Densest packings on the body-centred tetragonal lattice that avoid given separations

The infinite body-centred tetragonal lattice consists of the integer points (x, y, z) with all three coordinates even or all odd, with metric R² = x² + y² + 3z². Each site has an occupation n = 0 or 1. Pairs fall into symmetry classes, and no two particles may form a pair of an excluded class.

class | R² | example | pairs per site
1 | 4 | (0,0,0) to (2,0,0) | 2
2 | 5 | (0,0,0) to (1,1,1) | 4
3 | 8 | (0,0,0) to (2,2,0) | 2
5 | 13 | (0,0,0) to (3,1,1) | 8
6 | 16 | (0,0,0) to (2,0,2), Δz = ±2 | 4

Bound the greatest density θ of this hard-core gas, over all configurations, when the excluded classes are {3, 5}, {1, 3, 5}, {1, 2, 3, 5} or {1, 2, 3, 5, 6}.

An inequality that holds in every state of a small cluster can be averaged over all the cluster's symmetry images. That makes it a linear constraint on θ = ⟨n⟩ in any configuration, periodic or not. Below, a, b, c, … are the values on a cluster's sites, in order, and brackets give the classes of their pairs.

Excluding {3, 5}.
On the pair a (0,0,0), b (2,2,0) [excluded], ⟨(1−a)(1−b)⟩ = 1 − 2θ ≥ 0. Hence θ ≤ 1/2.
On the triangle a (0,0,0), b (3,1,1), c (1,3,1) [all pairs excluded], only one particle fits, so 1 − 3θ ≥ 0. Hence θ ≤ 1/3.
On a (0,−2,0), b (−2,0,0), c (2,0,0), d (4,0,0), e (0,2,0), f (2,2,0), g (0,4,0), k (1,−1,1), l (−1,1,1), m (1,1,1), o (3,3,1), add these lines, whose means follow the arrows:
  −m − 2(c + d + e + g + k + l + o) → −15θ
  cm + em − 2fm → 0, in a further class 2, with R² = 5
  2(cg + de) − 2(af + bf) → 0, in a further class 7, with R² = 20
Over 67 allowed states the least sum is −4, so 4 − 15θ ≥ 0. Hence θ ≤ 4/15.
With particles only where 5x + 3y ≡ 0, 2, 7, 9 mod 15 (15-site cell, space group Immm), θ = 4/15 is attained.

Excluding {1, 3, 5}.
On a (−2,0,0), b (0,0,0), c (2,0,0), d (−2,2,0), e (0,2,0), f (2,2,0), g (−1,−1,1), k (1,−1,1), l (−1,1,1), m (1,1,1), add:
  −(l + m) − 4(a + c + e + g + k) → −22θ
  4(ag + ck) + al + cm + el + em − 3(bl + bm + dl + fm) → 0, in class 2
  4ac − 4df → 0, in a further class 6′, with R² = 16
Over 31 allowed states the least sum is −4, so 2 − 11θ ≥ 0. Hence θ ≤ 2/11.
With particles only where x + 2y ≡ 0, 3 mod 11 (11-site cell, space group C2/m), θ = 2/11 is attained.

Excluding {1, 2, 3, 5}.
On a (0,−2,0), b (2,−2,0), c (0,0,0), d (2,0,0), e (0,2,0), f (2,2,0), g (−1,−1,1), k (1,−1,1), l (3,−1,1), m (−1,1,1), o (1,1,1), p (3,1,1), add:
  −(a + b + e + f + g + l + m + p) − 2(c + d + k + o) → −16θ
Over 25 allowed states the least sum is −2, so 1 − 8θ ≥ 0. Hence θ ≤ 1/8.
With particles only at (0,0,0), with periods (4,0,0), (0,4,0), (2,2,2) (8-site cell, space group I4/mmm), θ = 1/8 is attained.

Excluding {1, 2, 3, 5, 6}. The bound θ ≤ 1/8 still holds.
With the same packing, θ = 1/8 is attained.

excluded classes | sites in the largest cluster that the bound uses | upper bound | packing's density | gap relative to that density
{3, 5} | 11 | 4/15 | 4/15 | 0
{1, 3, 5} | 10 | 2/11 | 2/11 | 0
{1, 2, 3, 5} | 12 | 1/8 | 1/8 | 0
{1, 2, 3, 5, 6} | 12 | 1/8 | 1/8 | 0